The C2–N3 π bond order in diformamide from density matrices under an energy cap

Diformamide, C₂H₃NO₂, is the planar all-trans zigzag O–CH–NH–CH–O, numbered 1 to 5 in that order. Its chain bonds lie in the yz plane at ±30° to +y, with the even atoms towards +z, and all its angles are 120°. Its bonds, and their symmetric copies, are O1–C2 = 1.21, C2–N3 = 1.39, C–H = 1.09 and N–H = 1.01 Å. Ĥ is the Coulomb Hamiltonian of 6 π electrons (32 more are frozen) in 5 orbitals: π₁² π₂² π₃² of Hartree–Fock (RHF) in cc-pVDZ, and the 2 virtual π combinations closest to the STO-3G space. Its rounded integrals define a finite-basis problem, not the continuum one. Energies are in mEh, with totals counted from E(RHF) = −281.688 Eh. The Fock levels are π₁ −627 (37% on N3), π₂ −545 (32% each on O1 and O5), π₃ −429 (47% on N3), π₄ 202 (32% each on C2 and C4) and π₅ 291 (30% each on C2 and C4). Percentages are uncertified weights of orbitals on atoms and, below, of vectors in excitations i → a of the RHF determinant (only the largest are listed).

ψ is the lowest of 28 ¹A₁ states (in C₂v), and A is the C2–N3 π bond order, ½(u†v + v†u) summed over spin, for their atomic p_x orbitals u and v, averaged over its C₂v images. Operators are projected on these states. Atomic orbitals are the valence STO-3G functions, projected on the active orbitals and Löwdin-orthogonalized. Enclose ⟨A⟩ in ψ by semidefinite programs over the 106 elements of the one- and two-electron density matrices, given the electron number N, the spin S and an upper bound U on the energy. Bounds are rounded outwards. Widths are taken from the printed bounds; other table entries, intermediate steps and diagnostics use unrounded values.

The one-electron matrix of A has the rounded eigenvalues −0.354, 0 (×3), 0.354. Filling the unrounded ones from either end with 3 pairs gives A₋ = −0.71 ≤ A ≤ A₊ = 0.71. Shell by shell, RHF gives 2×0.2697 (π₁) − 2×0.0528 (π₃) ≈ 0.434. Every state has ⟨O†O⟩ ≥ 0 for O ~ aa (D), a†a† (Q) and a†a (G), and ⟨O†O + OO†⟩ ≥ 0 for aaa (T1) and a†aa (T2). For O ~ a†a that keep its spin and spatial symmetry, the eigenstate ψ also obeys 4 Brillouin equations ⟨[Ĥ, O]⟩ = 0 (B) and, being the lowest, stability, ⟨[O†, [Ĥ, O]]⟩ ≥ 0 (St). So ⟨A⟩ lies between the extremes of A over all density matrices that pass these tests and have ⟨Ĥ⟩ ≤ U; no gap is needed. With U = −50.56, from full CI, verified dual solutions give these intervals, whose widths are in units of 0.0156, the distance from RHF's 0.4337 to the uncertified true 0.4181:
conditions | largest block | seconds | energy ≥ | ⟨A⟩ | width
D and occupations ≤ 2 | 9 | 0.15 | −1473 | [−0.71, 0.71] | 91
DQ | 9 | 0.20 | −64 | [0.32, 0.52] | 13
DQG | 13 | 0.31 | −52.1 | [0.388, 0.453] | 4.2
DQG + B | 13 | 0.30 | −52.1 | [0.411, 0.431] | 1.3
DQG + T1 + T2 | 63 | 2.0 | −50.573 | [0.4152, 0.4210] | 0.37
DQG + T1 + T2 + B | 63 | 1.9 | −50.573 | [0.4172, 0.4190] | 0.12

B removes 69% of the DQG width. It cannot raise the energy bound, since the relaxed set is closed under orbital rotations. T1 and T2 take the distance from that bound to U from 1.54 to 0.013, for which a square-root law predicts a width of 0.065×√(0.013/1.54) ≈ 0.0060; it is 0.0058. Keeping occupations between 0 and 2, DQG + B gives [0.410, 0.435] without D, [0.381, 0.459] without Q and [0.387, 0.465] without G.

On states of this N and S, with the squares O†O sorted by O's spin, the DQG certificates read, with rounded multipliers, A − 0.388 ⪰ 0.0109(U − Ĥ) + squares, whose mean in ψ includes 40% from singlet G, 31% from singlet Q and 15% from triplet G; and 0.453 − A ⪰ 0.00986(U − Ĥ) + squares, whose mean in ψ includes 31% from singlet Q, 30% from singlet G and 19% from triplet G. DQG's extreme one-electron density matrices (uncertified) differ most in:
element | of A | at the minimum | in ψ | at the maximum
π₃–π₅ | 0.203 | −0.089 | −0.030 | 0.048
π₁–π₅ | 0.08 | 0.012 | 0.033 | 0.054
π₂–π₄ | 0 | 0.050 | 0.053 | 0.067
π₅ | −0.217 | 0.054 | 0.047 | 0.045
The minimum has |⟨[Ĥ, O]⟩| = 73 for the rotation of π₃ into π₅, and a violated doublet T2 condition, led by a†(π₄) a(π₅) a(π₃). The maximum has |⟨[Ĥ, O]⟩| = 76 for the rotation of π₃ into π₅, and a violated doublet T2 condition, led by a†(π₄) a(π₅) a(π₃).

Looser caps give these intervals, beside the extremes over genuine states under the same cap:
cap U | all ¹A₁ states (uncertified) | DQG | DQG + B | DQG + B + St
none | – | [−0.71, 0.71] | [−0.61, 0.65] | [−0.07, 0.64]
0 (RHF) | [0.21, 0.58] | [0.20, 0.59] | [0.33, 0.48] | [0.33, 0.48]
−49.2 (CISD) | [0.387, 0.448] | [0.376, 0.464] | [0.406, 0.435] | [0.406, 0.435]
−50.56 (full CI) | [0.4153, 0.4209] | [0.388, 0.453] | [0.411, 0.431] | [0.411, 0.431]

Under the RHF and CISD caps, DQG + B gives a narrower interval than perfect knowledge of which density matrices belong to states would. With no cap, B and St leave 50% of DQG's interval, and B alone 89%. The RHF value, 0.433702, is first excluded by DQG + B, and DQG + T1 + T2 + B proves that correlation in this space lowers ⟨A⟩ by 0.0147 to 0.0166.